Three spin-½ fermions in a box with two barriers, in one dimension

Three spin-½ fermions (ħ = m = 1) move in the continuum between hard walls at x = ±3, in the potential v(x) = 4χ[−1.25, −0.75] + 0.5χ[0.5, 1.5], where χ is 1 on its interval and 0 elsewhere. They have the softened dipolar repulsion w(r) = 2/(r² + 0.5625)^(3/2). E is the lowest doublet, and E′ the lowest quartet.

Bounds, including those on w, one-particle levels and Onsager's cost, are rounded outwards (lower ones down, upper ones up). Tabulated gaps come from the printed numbers.

The lowest one-particle levels are:
orbital | free wavenumber | energy to first order in v | certified at least
1 | (1/6)π | 0.137 + 0.621 | 0.493
2 | (1/3)π | 0.548 + 0.610 | 1.004
3 | (1/2)π | 1.234 + 0.064 | 1.291
4 | (2/3)π | 2.193 + 0.572 | 2.731
Dropping w gives E ≥ 2 × 0.493 + 1.004 = 1.990, and w ≥ w(6) ≥ 0.009 for each of three pairs raises that to 2.017.

Onsager: w is positive definite, so the three particles with countercharges 0.6, 0.8 and 0.7 at −2, 0.25 and 2 have energy ≥ 0, self-terms included. In place of their repulsion, v gains 0.6w(|x + 2|) + 0.8w(|x − 0.25|) + 0.7w(|x − 2|), at a cost of ½(3 + 0.6² + 0.8² + 0.7²)w(0) + 0.56w(1.75) + 0.48w(2.25) + 0.42w(4) ≤ 10.890. The new levels give E ≥ 2 × 3.121 + 3.388 − 10.890 = −1.260, worse than dropping w.

A preliminary trial state gives E ≤ 3.53. Bazley's inequality w ≥ P[P(w + c)⁻¹P]⁻¹P − c holds for any projection P and shift c > 0. If P keeps the orbital products with energy under the cutoff 3.53 + 3c, all others stay at or above 3.53, and a finite matrix gives the bound. Projected singly, the pairs in the orbitals (1,1,2), even or odd under exchange, would trade means for harmonic means:
pair | number | ⟨w⟩ | 1/⟨1/(w + 0.05)⟩ − 0.05
(1,1) even | 1 | 1.858 | 0.580
(1,2) odd | 1.5 | 0.673 − 0.402 ≈ 0.271 | 0.105
(1,2) even | 0.5 | 0.673 + 0.402 ≈ 1.075 | 0.176
First order is about 1.990 + 1.858 + 1.5 × 0.271 + 0.5 × 1.075 ≈ 4.792. The cutoff 3.68 keeps eight doublets and gives 3.208. The best trial state's main configurations in the first eight orbitals have these uncertified weights.
orbitals | energy | in that matrix's lowest state | in the best trial state
(1,1,2) | 2 × 0.493 + 1.004 = 1.990 | 0.5378 | 0.5321
(2,3,3) | 1.004 + 2 × 1.291 = 3.586 | 0.1441 | 0.1484
(1,1,3) | 2 × 0.493 + 1.291 = 2.277 | 0.2402 | 0.1455
(2,2,3) | 2 × 1.004 + 1.291 = 3.299 | 0.0463 | 0.0642
(1,2,3) | 0.493 + 1.004 + 1.291 = 2.788 | 0.0111 | 0.0406
(1,2,4) | 0.493 + 1.004 + 2.731 = 4.228 | left out | 0.0277
(1,3,4) | 0.493 + 1.291 + 2.731 = 4.515 | left out | 0.0148
all others | – | 0.0205 | 0.0267

Rayleigh–Ritz gives upper bounds, and gaps are relative to w's effect, 1.53.
c | cutoff | states | lower | upper | gap | time
0.05 | 3.68 | 8 | 3.20 | 3.77 | 37% | 40 ms
0.7 | 5.63 | 20 | 3.479 | 3.565 | 5.6% | 40 ms
2 | 9.53 | 60 | 3.5173 | 3.5241 | 0.44% | 50 ms
5 | 18.53 | 195 | 3.52134 | 3.52176 | 0.027% | 80 ms
10 | 33.53 | 538 | 3.52150 | 3.52168 | 0.012% | 0.29 s
20 | 63.53 | 1511 | 3.52151 | 3.52168 | 0.011% | 2.3 s
So 3.52151 ≤ E ≤ 3.52168. Even without w, the enclosures of the orbital energies would leave a gap of 0.00020. The trial state has ⟨Σw⟩ ≈ 0.951 and largest natural occupations 1.508, 1.001, 0.477, 0.013.

The same method encloses the other state.
state | bound without w | main orbitals and weight | lower | upper | minus E
lowest quartet | 2.788 | (1,2,3), 97% | 3.63891 | 3.63908 | [0.11723, 0.11757]

Other repulsions give:
w | E | E′ − E
0.2/(r² + 0.5625)^(3/2) | [2.24528, 2.24549] | [0.63959, 0.64000]
0.5/(r² + 0.5625)^(3/2) | [2.55481, 2.55503] | [0.46737, 0.46778]
1/(r² + 0.5625)^(3/2) | [2.95512, 2.95532] | [0.28419, 0.28458]
3/(r² + 0.5625)^(3/2) | [3.94801, 3.94818] | [0.05528, 0.05560]